Rydberg blockade on a 21-site patch of the kagome lattice, at detuning Δ = 2

21 atoms sit on a triangular grid of spacing 1 (dots are empty):
   .   .   1   .   .   .
 .   2   3   4   5   .   .
   .   6   .   7   .   8
 9  10  11  12  13  14  15
  16   .  17   .  18   .
 .  19  20  21   .   .   .
A radius of 2.3 blockades 90 pairs. No such pair may be doubly excited. In units of half the Rabi frequency, H = −Σ σˣᵢ − Δk on the allowed configurations, where k counts excited atoms and Δ = 2. Bound the lowest energy E₀.

Bounds, including those on Hψ/ψ, ⟨k⟩ and the cliques' levels, are rounded outwards (lower ones down, upper ones up). Widths come from the printed bounds.

Keeping the blockade only inside the cliques {1,3,4,5,7}, {2,6,9}, {8,13,14,15,18}, {10,11,16,17,19,20}, {12,21} enlarges the space, which can only lower the energy. Each clique is then a superatom whose drive grows as √size, with lowest level −(2 + √(4 + 4×6))/2 > −3.646, −(2 + √(4 + 4×5))/2 > −3.45, −(2 + √(4 + 4×3))/2 = −3 and −(2 + √(4 + 4×2))/2 > −2.733, so E₀ ≥ −3.646 − 2×3.45 − 3 − 2.733 = −16.279.

Off-diagonal elements are ≤ 0, so E₀ ≥ min Hψ/ψ for any ψ > 0 (Barta). The N(k) configurations with k excitations leave at most F(k) atoms free to be excited. Take ψ = 0.78ᵏ. Then Hψ/ψ (last column) is lowest for an excited set that leaves the most free:
k | N | such a set | its free atoms | F | −k/0.78 − 2k − 0.78F ≥
0 | 1 | {} | {1…21} | 21 | −16.38
1 | 21 | {15} | {1…7,9,10,11,12,16,17,19,20,21} | 16 | −15.77
2 | 120 | {5,15} | {2,6,9,10,11,16,17,19,20,21} | 10 | −14.37
3 | 214 | {15,16,21} | {1…5,7} | 6 | −14.53
4 | 89 | {2,15,16,21} | {5,7} | 2 | −14.69
5 | 2 | {2,5,15,16,21} | {} | 0 | −16.42
So this ψ gives E₀ ≥ −16.42. From above, ψ = 0.85ᵏ weights the rows by N×0.7225ᵏ ≈ 1, 15.2, 62.6, 80.7, 24.3, 0.394. The unrounded weights give ⟨k⟩ ≥ 2.6147, so E₀ ≤ −(2 + 2/0.85)⟨k⟩ ≤ −11.38.

Now let ψ be any function of k. Barta gives E₀ ≥ −14.82 if every ratio r(k) = ψ(k+1)/ψ(k) has F(k)r(k) ≤ 14.82 − 2k − k/r(k−1). Rounding each down:
  r(0) = 14.82/21 → 0.705
  r(1) = (14.82 − 2 − 1/0.705)/16 → 0.712
  r(2) = (14.82 − 4 − 2/0.712)/10 → 0.801
  r(3) = (14.82 − 6 − 3/0.801)/6 → 0.845
  r(4) = (14.82 − 8 − 4/0.845)/2 → 1.043
and finally 14.82 − 10 − 5/1.043 ≈ 0.026 ≥ 0. This is a tridiagonal eigenproblem with squared off-diagonals (k+1)F(k) = 21, 32, 30, 24, 10. Rayleigh's upper bound replaces F(k) by its mean (k+1)N(k+1)/N(k), giving 21, 2²×120/21 ≈ 22.9, 3²×214/120 ≈ 16.1, 4²×89/214 ≈ 6.65, 5²×2/89 ≈ 0.562.

Barta's and Rayleigh's bounds, each optimized separately, with parameters counted after symmetry and widths relative to the 2.5632 that driving provably gains below −10:
  ψ(k), from the two tridiagonal eigenvalues (5 parameters): [−14.8140, −11.5608], 127%
  a factor per excited atom (21 parameters): [−14.6108, −12.5236], 81%
  × a function of k (25 parameters): [−13.5795, −12.5356], 41%
  × a factor per free atom (45 parameters, 0.2 s): [−12.8348, −12.5555], 11%
  eigenvector (all 447 configurations): [−12.5633, −12.5632]

Elsewhere ψ(k) gives [−4.18, −3.74] at Δ = −4, [−9.29, −7.42] at Δ = 0 and [−100.51, −100.02] at Δ = 20. For large Δ the ends approach −5Δ − 10/Δ and −5Δ − 0.562/Δ.